Two electrons on a ring with a barrier

Two electrons (ħ = m = 1) move in the continuum on a ring of circumference 8, with −4 ≤ x ≤ 4, in the potential v(x) = 0.5χ[−0.5, 0.5], where χ is 1 on its interval and 0 elsewhere. They have the softened Coulomb repulsion w(r) = 1/√(r² + 0.25) along the chord r = (8/π)|sin(πΔx/8)|. E is the lowest singlet without flux. What does a flux Φ of half a quantum do?

Bounds, including those on w and one-electron levels, are rounded outwards (lower ones down, upper ones up). Tabulated gaps come from the printed numbers.

The lowest one-electron levels are:
Φ | orbital | free wavenumber | energy to first order in v | certified at least
0 | 1 | 0 | 0 + 0.063 | 0.039
0 | 2, 3 | ±(1/4)π | 0.308 + 0.063 ± 0.056 | 0.314, 0.423
0 | 4, 5 | ±(1/2)π | 1.234 + 0.063 ± 0.040 | 1.255, 1.345
½ | 1, 2 | ±(1/8)π | 0.077 + 0.062 ± 0.061 | 0.078, 0.172
Dropping w gives E ≥ 2 × 0.039 = 0.078, and w ≥ w(8/π) ≥ 0.385 raises that to 0.463.

A preliminary trial state gives E ≤ 0.69. Bazley's inequality w ≥ P[P(w + c)⁻¹P]⁻¹P − c holds for any projection P and shift c > 0. If P keeps the orbital products with energy under the cutoff 0.69 + c, all others stay at or above 0.69, and a finite matrix gives the bound. For the orbitals (1,1) alone, ⟨w⟩ ≈ 0.788 would become 1/0.7274 − 0.7 ≈ 0.675 at c = 0.7. The cutoff 1.39 keeps eight singlets and gives 0.681. The best trial state's main configurations in the first eight orbitals have these uncertified weights.
orbitals | energy | in that matrix's lowest state | in the best trial state
(1,1) | 2 × 0.039 = 0.078 | 0.8254 | 0.8179
(2,2) | 2 × 0.314 = 0.628 | 0.1023 | 0.1064
(1,3) | 0.039 + 0.423 = 0.462 | 0.0380 | 0.0392
(3,3) | 2 × 0.423 = 0.846 | 0.0343 | 0.0359
(2,4) | 0.314 + 1.255 = 1.569 | left out | 0.0002
all others | – | under 0.0005 | 0.0004

Rayleigh–Ritz gives upper bounds, and gaps are relative to w's effect, 0.605.
c | cutoff | states | lower | upper | gap | time
0.7 | 1.39 | 8 | 0.6811 | 0.6841 | 0.50% | 20 ms
3 | 3.69 | 21 | 0.68234 | 0.68272 | 0.063% | 20 ms
10 | 10.69 | 59 | 0.682490 | 0.682513 | 0.0038% | 30 ms
30 | 30.69 | 160 | 0.6824978 | 0.6825012 | 0.00056% | 40 ms
At the fixed cutoff 10.69, c = 0.5 gives 0.682379, c = 5 gives 0.682474, c = 10 gives 0.682490 and c = 11 gives only the omitted states' 10.69 − 11 = −0.31. Altogether 0.6824978 ≤ E ≤ 0.6825012. Even without w, the enclosures of the orbital energies would leave a gap of 2.0×10⁻⁶.

The same method encloses the other states.
state | bound without w | main orbitals and weight | lower | upper | minus E
lowest triplet at Φ = 0 | 0.353 | (1,2), 99% | 0.815279 | 0.815297 | [0.1327778, 0.1327992]
lowest singlet at Φ = ½ | 0.156 | (1,1), 59% | 0.7852863 | 0.7852885 | [0.1027851, 0.1027907]
lowest triplet at Φ = ½ | 0.250 | (1,2), 99% | 0.7157609 | 0.7157643 | [0.0332597, 0.0332665]
The flux raises the ground state by between 0.0332597 and 0.0332665. The ground state is a singlet at Φ = 0 and a triplet at Φ = ½.

Other repulsions give:
w | ground state at Φ = 0 | at Φ = ½ | shift
0.1/√(r² + 0.25) | singlet [0.15569, 0.15570] | singlet [0.24245, 0.24246] | [0.08675, 0.08677]
0.25/√(r² + 0.25) | singlet [0.26034, 0.26036] | singlet [0.35699, 0.35700] | [0.09663, 0.09666]
0.5/√(r² + 0.25) | singlet [0.41526, 0.41527] | triplet [0.48644, 0.48646] | [0.07117, 0.07120]
1.5/√(r² + 0.25) | singlet [0.92334, 0.92335] | triplet [0.94071, 0.94072] | [0.01736, 0.01738]